Magnetization steps of spins 1/2 on a ring of 4 linked triangles

All 12 sites have spin s = 1/2. H = Σ J Sᵢ·Sⱼ over 16 bonds:
J = 1 on 1–2, 1–3, 1–12, 2–3, 3–4, 4–5, 4–6, 5–6, 6–7, 7–8, 7–9, 8–9, 9–10, 10–11, 10–12, 11–12
Bound the lowest energy E(S) of each total spin. With M the total Sᶻ, which M are provably the ground state's in H − hM?

Bounds on E(S) are rounded outwards (lower ones down, upper ones up). Gaps, steps and percentages come from the printed numbers.

The polarized state has E(6) = 16×0.25 = 4. A magnon Σ uᵢS⁻ᵢ lowers this by ε if εuᵢ = Σⱼ J sⱼ(uᵢ − uⱼ). Here Σⱼ J sⱼ is 1.5 on {1,3,4,6,7,9,10,12} and 1 on {2,5,8,11}, which leads to ε(ε − 1/2)(ε − 3/2)⁴(ε − 2)(ε − 5/2)(ε² − (5/2)ε + 1/2)² = 0. The largest ε is 2.5. Magnons are bosons whose hard cores and SᶻSᶻ repulsion (J > 0) only raise the energy, so E(6 − k) ≥ 4 − 2.5k, and ε is the saturation field. A mode with this ε has u = 1 on {1,4,7,10} and −1 on {3,6,9,12}, and 0 elsewhere.

For S = 3, split H − 2.5M into solvable pieces, whose minima add up to a lower bound. S(A) sums the spins on the sites A, and a ⊗ b → c gives the sizes of two spins and of their sum. M′ is a piece's own M:
  S₁·S₁₂ − M′ is least at 1/2 ⊗ 1/2 → 0: −0.75 − 1×0 = −0.75; likewise S₃·S₄, S₆·S₇ and S₉·S₁₀
  0.5 S(1,2,3)² − 1.5M′ is least at spin 1/2: 0.5×0.75 − 1.5×(1/2) = −0.375; likewise S(4,5,6)², S(7,8,9)² and S(10,11,12)²
The pieces' fields total 1.5 + 1 = 2.5 on 1, 3, 4, 6, 7, 9, 10, 12; 1.5 on 2, 5, 8, 11. The field missing on single spins costs at most 4×1×(1/2) = 2. Subtract the squares' s(s+1) terms, 4.5. The sum is −4×0.75 − 4×0.375 − 2 − 4.5 = −11, so at M = S, E(S) ≥ −11 + 2.5S.

A moment bound minimizes ⟨H⟩ requiring only ⟨O†O⟩ ≥ 0 for spin polynomials O of a given degree (at degree 3, scalars and vectors on connected sites), and that S² acts as S(S+1) in the moments used. From degree 2 it also uses two facts about a sector's lowest state: ⟨[H, Sᵢ·Sⱼ×Sₖ]⟩ = 0, and ⟨[O, [H, O]]⟩ ≥ 0 for O = Σ c Sᵢ·Sⱼ. At S = 3 the sizes are 12 (<0.1 s), 224 (0.3 s) and 444 (0.6 s) moments. Certified bounds on E(S), with the pieces retuned for each S:
S | multiplets | magnons ≥ | pieces ≥ | degree 1 ≥ | degree 2 ≥ | degree 3 ≥ | trial ≤
5 | 11 | 1.500 | 1.500 | −3.244 | 1.492 | 1.499 | 1.500
4 | 54 | −1.000 | −1.000 | −4.873 | −0.922 | −0.844 | −0.830
3 | 154 | −3.500 | −3.500 | −6.001 | −2.863 | −2.782 | −2.747
2 | 275 | −6.000 | −6.000 | −6.751 | −4.167 | −4.104 | −4.071
1 | 297 | −8.500 | −6.000 | −7.251 | −4.737 | −4.671 | −4.641
0 | 132 | −11.000 | −6.000 | −7.501 | −4.911 | −4.885 | −4.880

Relative to the spectrum's width, about 4 + 4.88 = 8.88, the worst gaps to the trial energies are 69% for magnons (at S = 0), 22% for pieces (at S = 2), 53% for degree 1 (at S = 5), 1.3% for degree 2 (at S = 3) and 0.39% for degree 3 (at S = 3).

M = S is lowest wherever its trial energy − hS is below the lower bound − hS′ of every other spin S′. That proves these steps below saturation:
  M = 0 between h = 0 and −4.671 + 4.88 = 0.209
  M = 1 between h = −4.641 + 4.885 = 0.244 and −4.104 + 4.641 = 0.537
  M = 2 between h = −4.071 + 4.671 = 0.6 and −2.782 + 4.071 = 1.289
  M = 3 between h = −2.747 + 4.104 = 1.357 and −0.844 + 2.747 = 1.903
  M = 4 between h = −0.83 + 2.782 = 1.952 and 1.5 + 0.83 = 2.33
  M = 5 between h = 1.5 + 0.844 = 2.344 and 4 − 1.5 = 2.5
The widest of these, at 1/3 of the full M, spans 28% of the saturation field.